A Delsarte–Yudin test of the axes through an eigenspace embedding of the folded 8-cube as a ground state of 1/r on ℝP²⁷

N = 128 undirected axes in ℝ²⁸ act as classical particles. Two at an angle θ have the distance r = sin θ. The energy E sums 1/r over all 8128 pairs, and E₀ is its minimum. The candidate is the axes through the vertices of the folded 8-cube, which is distance-regular with intersection array {8, 7, 6, 5; 1, 2, 3, 8}, projected on the eigenspace −4 of its adjacency matrix and normalized.

Bounds are rounded outwards (lower ones down, upper ones up). Unlike other decimals, differences from a bound (also as percentages) use its printed value.

A vertex has 8, 28, 56, 35 others at graph distances 1, 2, 3, 4. The eigenvalue equation for the inner products t_i at distance i reads 8t₁ = −4, 1 + 7t₂ = −4t₁, 2t₁ + 6t₃ = −4t₂, 3t₂ + 5t₄ = −4t₃, so they are −1/2, 1/7, 1/14, −1/7. Their squares sum to 32/7 over all vertices, which confirms the dimension 128/(32/7) = 28. For axes these inner products are squared.

With t = cos²θ, a pair has f(t) = 1/(1 − t)^(1/2). The zonal polynomials of ℝP²⁷ are P₁ = (28t − 1)/27, P₂ = (320t² − 60t + 1)/261, P₃ = (13056t³ − 5440t² + 480t − 5)/8091, P₄ = (620160t⁴ − 434112t³ + 85680t² − 4760t + 35)/267003, P₅ = (107008t⁵ − 109440t⁴ + 36480t³ − 4560t² + 180t − 1)/29667, … Decimals are calculated from unrounded values, and then rounded.
t | partners n | f | P₁ | P₂ | P₃ | P₄ | P₅
1/196 | 56 | 1.00256 | −2/63 | 562/208887 | −0.00033258 | 4.8267×10⁻⁵ | −6.5919×10⁻⁶
1/49 | 63 | 1.01036 | −1/63 | −73/208887 | 0.00032643 | −0.00011251 | 3.5923×10⁻⁵
1/4 | 8 | 1.1547 | 2/9 | 2/87 | −7/2697 | −107/178002 | 2/9889
So E/N = ½ Σ n f = 64.517. The candidate's structure factors S_k = 1 + Σ n P_k are S₁ = 0, S₂ = 13056/9947, S₃ = 0.98118, S₄ = 0.99081, S₅ = 1.0035, so it's a 1-design. Any configuration's S_k are sums of squares, and for h = Σ c_k P_k,
2E/N = 128c₀ − h(1) + Σ n (f − h) + Σ_(k≥1) c_k S_k.
A bound needs h ≤ f and c₁, c₂, … ≥ 0.

Interpolating f at its own 1/196, 1/196, 1/49, 1/49, 1/4, 1/4 gives Newton coefficients 1.00256, 0.503851, 0.384762, 0.326892, 0.370171, 0.435697, and h = 1.01941 + 0.566266 P₁ + 0.462914 P₂ + 0.39949 P₃ + 0.294754 P₄ + 0.120793 P₅. It proves E₀/N ≥ 63.810, and misses the candidate by (c₂S₂ + c₃S₃ + c₄S₄ + c₅S₅)/2 ≈ 0.71.

With S₁ = 0 the 127 partners have the mean t = 25/889, so Jensen's inequality suggests a tangent nearby. At t = 1/30, f = 1.0171 and f′ = 0.526084, so the tangent is h = 1.01835 + 0.507295 P₁. The slack f − h = (t − 1/30)² f⁽²⁾(ξ)/2 is nonnegative, like every derivative of f. Hence E₀/N ≥ (128c₀ − h(1))/2 ≈ (128 × 1.01835 − 1.5256)/2, and
64.411 ≤ E₀/N ≤ 64.517.

These bounds differ by 0.106, which is 49% of the 0.216 saved over random positions. Of the slack, 8.4% comes from t = 1/196, 2.0% from t = 1/49 and 89.6% from t = 1/4. The candidate is not a ground state: numerical descent reaches a verified E/N ≤ 64.417, which is below the candidate's E/N by 0.100, or 94% of the gap. So 64.411 ≤ E₀/N ≤ 64.417.